Weighted clusters for the spin-1/2 J–Q model on the Union Jack lattice, J = (1, 0.2), Q = 5

Spins 1/2 sit on the infinite Union Jack lattice (the dual of the tiling 4.8²). Its 2D cell has two sites (A, B), and A(1,0) is A shifted by (1,0) cells. Each cell's six bonds form two symmetry classes:
class 1, J₁ = 1: A–A(1,0), A–A(0,1) (making a connected net)
class 2, J₂ = 0.2: A–B, A–B(1,0), A–B(0,−1), A–B(1,−1) (making a connected net)
H = Σ J Sᵢ·Sⱼ − Q Σ R counts each bond once, with Q = 5 and ħ = 1. Each cell has a term R on the ring A–A(0,1)–A(1,1)–A(1,0). On a ring 1–2–3–4, R = Π₁₂Π₃₄ + Π₁₄Π₂₃, with the singlet projector Πᵢⱼ = 1/4 − Sᵢ·Sⱼ. Bound the ground-state energy per site, e.

Bounds are rounded outwards (lower ones down, upper ones up), and a tiny safety margin can shift even round values. Unless stated otherwise, gaps and percentages come from the printed numbers.

Let c₁, c₂ be the means of ⟨S·S⟩ over each class and r that of ⟨R⟩ over the rings. Then e = c₁ + 0.4 c₂ − 2.5 r. One bond has S·S = −3/4, 1/4 at total spin 0, 1, with levels −0.75, 0.25 in class 1; −0.15, 0.05 in class 2. R lies between 0 and 3/2. Term by term, e ≥ −0.75 − 2 × 0.15 − (1/2) × 7.5 = −4.8000.

Any state bounds e from above. These repeat a unit along the given cell vectors, perhaps with commuting or disjoint gates on top, so that interval arithmetic can evaluate them on the infinite lattice.
optimized unit | repeated by | e ≤
four unentangled spins | (1,1) (1,−1) | −1.5008
one 16-site cluster | (2,2) (2,−2) | −2.1860
one 16-site cluster joined by two 4-site gates | (2,2) (2,−2) | −2.2556

For Anderson's cluster bound, spread one cell's total couplings, 2 for c₁, 0.8 for c₂ and −5 for r, over the matching terms in a cluster, to make an operator W. Averaged over its symmetry copies, ⟨W⟩ = 2e in the ground state, so e ≥ λ/2 for its lowest eigenvalue λ. The weights can be tuned, and other terms added with weights that cancel over equivalent places, since neither changes that average. These are six of 50 clusters tried with tuned weights, each the best trade-off of bound and simplicity in its size range, except V, picked as a weaker contrast:
I, a class-2 bond with five of its eight neighbours: A, B, A(−1,1), A(−1,0), A(0,1), A(1,0), A(0,−1)
II, a class-2 bond with six of its eight neighbours and one further site: A, B, A(−1,1), B(1,−1), A(1,−1), A(−1,0), A(0,1), A(1,0), A(0,−1)
III, a class-2 bond with six of its eight neighbours and three further sites: A, B, A(−1,0), A(0,1), B(1,0), B(0,−1), A(1,0), A(0,−1), A(1,−1), A(1,1), A(−1,−1)
IV, A with its eight neighbours and four further sites: A, B, B(1,0), B(0,−1), B(1,−1), A(1,0), A(−1,0), A(0,1), A(0,−1), A(1,1), A(1,−1), A(−1,1), A(−1,−1)
V, B with its four neighbours and eight further sites: B, A, A(−1,0), A(0,1), A(−1,1), B(1,0), B(−1,0), B(0,1), B(0,−1), B(1,1), B(1,−1), B(−1,1), B(−1,−1)
VI, a class-1 square with twelve of its 17 neighbours: A, A(1,0), A(1,1), A(0,1), B, B(2,0), B(1,1), B(1,−1), A(−1,0), A(0,−1), A(2,0), A(1,−1), A(−1,1), A(0,2), A(2,1), A(1,2)

The table has certified lower bounds on e, with the number of free weights in brackets. The gap is from a row's best bound to the best trial state's energy, relative to 1.9431, that state's depth below the infinite-temperature energy −0.3125.
cluster | sites | bonds by class | equal weights | tuned weights | added pair terms | added four-site terms | gap | seconds
I | 7 | 6+4 | −4.0870 | −2.8500 (4) | −2.7676 (7) | −2.7265 (17) | 24% | 0.1
II | 9 | 8+8 | −3.2468 | −2.7034 (3) | −2.6320 (5) | −2.6008 (12) | 18% | 0.4
III | 11 | 10+11 | −3.3123 | −2.6599 (10) | −2.6029 (22) | not run | 18% | 1
IV | 13 | 12+16 | −2.9134 | −2.6280 (3) | −2.5773 (6) | −2.5721 (53) | 16% | 19
V | 13 | 4+16 | −4.2504 | −4.2501 (2) | −4.2501 (6) | −4.2501 (53) | 103% | 1
VI | 16 | 16+16 | −3.0996 | −2.5949 (4) | −2.5658 (8) | not run | 16% | 26
On VI, tuned weights close 60% of the gap from −3.0996 and added pair terms 3.4%. The 9 sites of II beat the 13 of V by 1.6493.

Number the sites of VI from 1 to 16. Each row's terms share its weight evenly.
for | terms | equal weight | mean in a ground state of that W | tuned weight
c₁ | 1–2, 1–4, 2–3, 3–4 | 0.5 | −0.460 | 2.6
c₁ | 1–9, 1–10, 2–11, 2–12, 3–15, 3–16, 4–13, 4–14 | 1 | −0.148 | 2.3
c₁ | 9–13, 10–12, 11–15, 14–16 | 0.5 | −0.718 | −2.9
c₂ | 1–5, 1–8, 2–6, 2–8, 3–6, 3–7, 4–5, 4–7 | 0.4 | −0.003 | 0.6
c₂ | 5–9, 5–13, 6–11, 6–15, 7–14, 7–16, 8–10, 8–12 | 0.4 | −0.0001 | 0.2
r | 1–4–3–2 | −1 | 1.330 | −0.9
r | 2–3–15–11, 4–14–16–3, 9–13–4–1, 10–1–2–12 | −4 | 1.033 | −4.1
Equal weights let r be 1.033 on 2–3–15–11 but 1.330 on the equivalent 1–4–3–2. Tuning gives these two terms the weights −1.0 and −0.90, and both means become 0.904 in a mixture of the tuned W's lowest states. For total Sᶻ = 0, 1, 2, 3, 4, W's lowest levels are −5.1912, −5.1906, −5.1902, −5.0663, −5.0404, and no other sector goes below the least of them. With these rounded weights, interval Cholesky factorization proves W ≥ −5.1913, so e ≥ −2.5957. The table's −2.5949 comes from a separate certificate, with the weights tuned to seven decimals.

That optimum still tells apart operators that the lattice makes equivalent. Added terms equalize the sets (a) and (b) in turn, each the best of up to four tried, using three of the four further free weights.
set | added terms | mean just before its turn | weight
(a) | S·S on 1–15, 1–16, 2–13, 2–14, 3–9, 3–10, 4–11, 4–12 | −0.097 | 0.91
(a) | S·S on 9–12, 9–14, 10–11, 10–13, 11–16, 12–15, 13–16, 14–15 | −0.177 | −0.91
(b) | S·S on 1–3, 2–4 | 0.143 | −0.46
(b) | S·S on 1–12, 1–13, 2–10, 2–15, 3–11, 3–14, 4–9, 4–16 | 0.152 | 0.82
(b) | S·S on 9–10, 11–12, 13–14, 15–16 | 0.132 | −0.36
The seven earlier weights are now 1.94, 2.79, −2.73, 0.61, 0.19, −1.07, −3.93. With this rounding, W ≥ −5.1332, so e ≥ −2.5666, a gain of 0.0291. With unrounded weights, the two steps bring 90% and 10% of the gain. The table's −2.5658 comes from a separate certificate, with all eight free weights tuned to seven decimals.

The best lower bound is the table's entry for VI with added pair terms, whose certificate isn't printed. So −2.5658 ≤ e ≤ −2.2556, which is 0.7548 to 1.0650 below the unentangled state's −1.5008. Diagonalizing 20 sites with periods (3,−1) (1,3) gives an uncertified −2.4510.
uncertified mean | optimum of cluster VI | best trial state | difference × coefficient in e
c₁ | −0.3264 | −0.3173 | 0.0091
c₂ | −0.0055 | −0.0018 | 0.0015
r | 0.8949 | 0.7751 | 0.2995
The last column adds up to 0.3101, which differs from cluster VI's gap of 0.3102 owing to rounding.

Retuning cluster IV, without added terms, at other values of Q gives these bounds, beside its uncertified means:
Q | e ≥ | c₁ | c₂ | r
2 | −1.2655 | −0.36 | −0.01 | 0.90
3 | −1.7187 | −0.35 | −0.01 | 0.91
4 | −2.1730 | −0.35 | −0.01 | 0.91
6 | −3.0834 | −0.35 | −0.01 | 0.91
7 | −3.5390 | −0.35 | −0.01 | 0.91
9 | −4.4505 | −0.35 | −0.01 | 0.91
Used as a trial state at another Q, the original ground state has energy e + (−0.5 r)(Q − 5), which can't be below that row's bound. Since e ≤ −2.2556, Q = 9 gives r ≤ (−4.4505 + 2.2556)/(−2) ≤ 1.098 and Q = 2 gives r ≥ (−1.2655 + 2.2556)/1.5 ≥ 0.660.